Stark shift of methyl propionate at 5 kV/cm

Treat methyl propionate (SMILES CCC(=O)OC), with the dihedrals O(terminal)–C–C–C near 0° and O–C–O–C near 0°, as a rigid rotor with principal axes a, b and c, ignoring nuclear spin and any torsion or inversion (whose tunnelling can average away a component of a real dipole). Its calculated dipole (B3LYP/def2-SVPD) is 0.45 D along the a axis and 1.74 D along the b axis. With no angular momentum about the field, a state is a function of the field's direction n = (x, y, z) in the frame (a, b, c). In GHz, with its rounded rotational constants, a coupling of 0.5034 per D·kV/cm and L = −i n×∇ on the unit sphere,

H = 9.54 L_x² + 2.13 L_y² + 1.8 L_z² − 1.13x − 4.38y.

Bound its lowest eigenvalue E, and how well 5 kV/cm orients the dipole. All claims are about this model, not about experiment.

Bounds, including derived ones and any figure marked "at least", are rounded outwards (lower ones down, upper ones up), and the field term's minimum is rounded down. Gaps and percentages come from the printed bounds.

The field term alone gives E ≥ −4.52342. To use the kinetic energy, take Barta's bound E ≥ min Hψ/ψ with ψ = exp(k·n). The linear part of this local energy is (3.93k_x − 1.13)x + (11.34k_y − 4.38)y, when k_z = 0, and the rest is −9.54(n×k)_x² − 2.13(n×k)_y² − 1.8(n×k)_z². Cancelling the linear part, with k ≈ (0.288, 0.386, 0), proves E ≥ −1.600. The better choice k = (0.2, 0.31, 0) has

Hψ/ψ ≈ −0.344x − 0.8646y − 0.173x² + 0.2232xy − 0.072y² − 1.002z².

Add 1.002(x² + y² + z² − 1), which is zero, and complete the squares:

0.829(x + 0.1346y − 0.2075)² + 0.915(y − 0.4472)² + 6×10⁻⁶ z² − 1.2206.

Done in exact fractions, this gives E ≥ −1.221.

From above, k = (0.26, 0.37, 0) has |⟨n⟩| = coth 2|k| − 1/(2|k|) = 0.286221, with |k| = 0.452217, and energy (0.286221/0.452217)(1.965·0.26² + 5.67·0.37² − 1.13·0.26 − 4.38·0.37). Hence E ≤ −0.6363.

For a convergent ladder, keep the spherical harmonics up to J, and within the rest replace the field term by its minimum, about −4.52342. That lowers H and leaves only shell J + 1 coupled; higher shells lie above 1.8(J + 2)(J + 3) − 4.52342. At J = 0 the coupled levels solve E = −1.13²/[3(−0.593 − E)] − 4.38²/[3(6.817 − E)], the rest of shell 1 lies at 7.147, and the bound is the least of all these.

J | lower | Ritz (upper) | gap/|E| | time
0 | −1.4 | 0 | 218% | 4 ms
1 | −0.645 | −0.627 | 2.8% | 4 ms
2 | −0.64109 | −0.64098 | 0.017% | 5 ms
3 | −0.64106820 | −0.64106790 | 4.7×10⁻⁵% | 6 ms
4 | −0.64106817 | −0.64106816 | 1.6×10⁻⁶% | 7 ms

So the exponentials miss E by 90% from below and 0.74% from above, and the ladder passes them at J = 1 and J = 2. Second-order perturbation theory, −(1.13²/3.93 + 4.38²/11.34)/3 = −0.6722, is too low by at least 0.031. Harmonic libration about the field, with quanta 4.035 and 9.062, gives half their sum less 4.52342, or 2.0251, too high by at least 2.6. Taken alone, the dipole along a gives [−0.10621, −0.10620] and the dipole along b gives [−0.54717, −0.54716]; their sum is too low by at least 0.012.

E is concave in the field, and its slope against the relative field is −√(1.13² + 4.38²)⟨cos⟩, for the angle between dipole and field. At 4.95 and 5.05 kV/cm it is at least −0.62886 and −0.65339, against at most −0.64106 midway. So (−0.62886 + 0.64106)/0.01 ≤ √(1.13² + 4.38²)⟨cos⟩ ≤ (−0.64106 + 0.65339)/0.01, and for methyl propionate ⟨cos⟩ lies in [0.2697, 0.2726]. The last Ritz state has ⟨n⟩ = (0.164, 0.238, 0), uncertified, for a dipole along (0.25, 0.968, 0). The next eigenvalue of this H, 3.93 above E without a field, lies in [3.721797, 3.721798] by the last row's matrices, which is 4.36286 to 4.36287 above it.

Gaps and ratios use the printed bounds unless stated. Intermediate decimals and uncertified values are each rounded from full precision, but the libration estimate uses the printed ones. The comparisons with E use the table's best bounds, which are tighter than the worked exponentials'.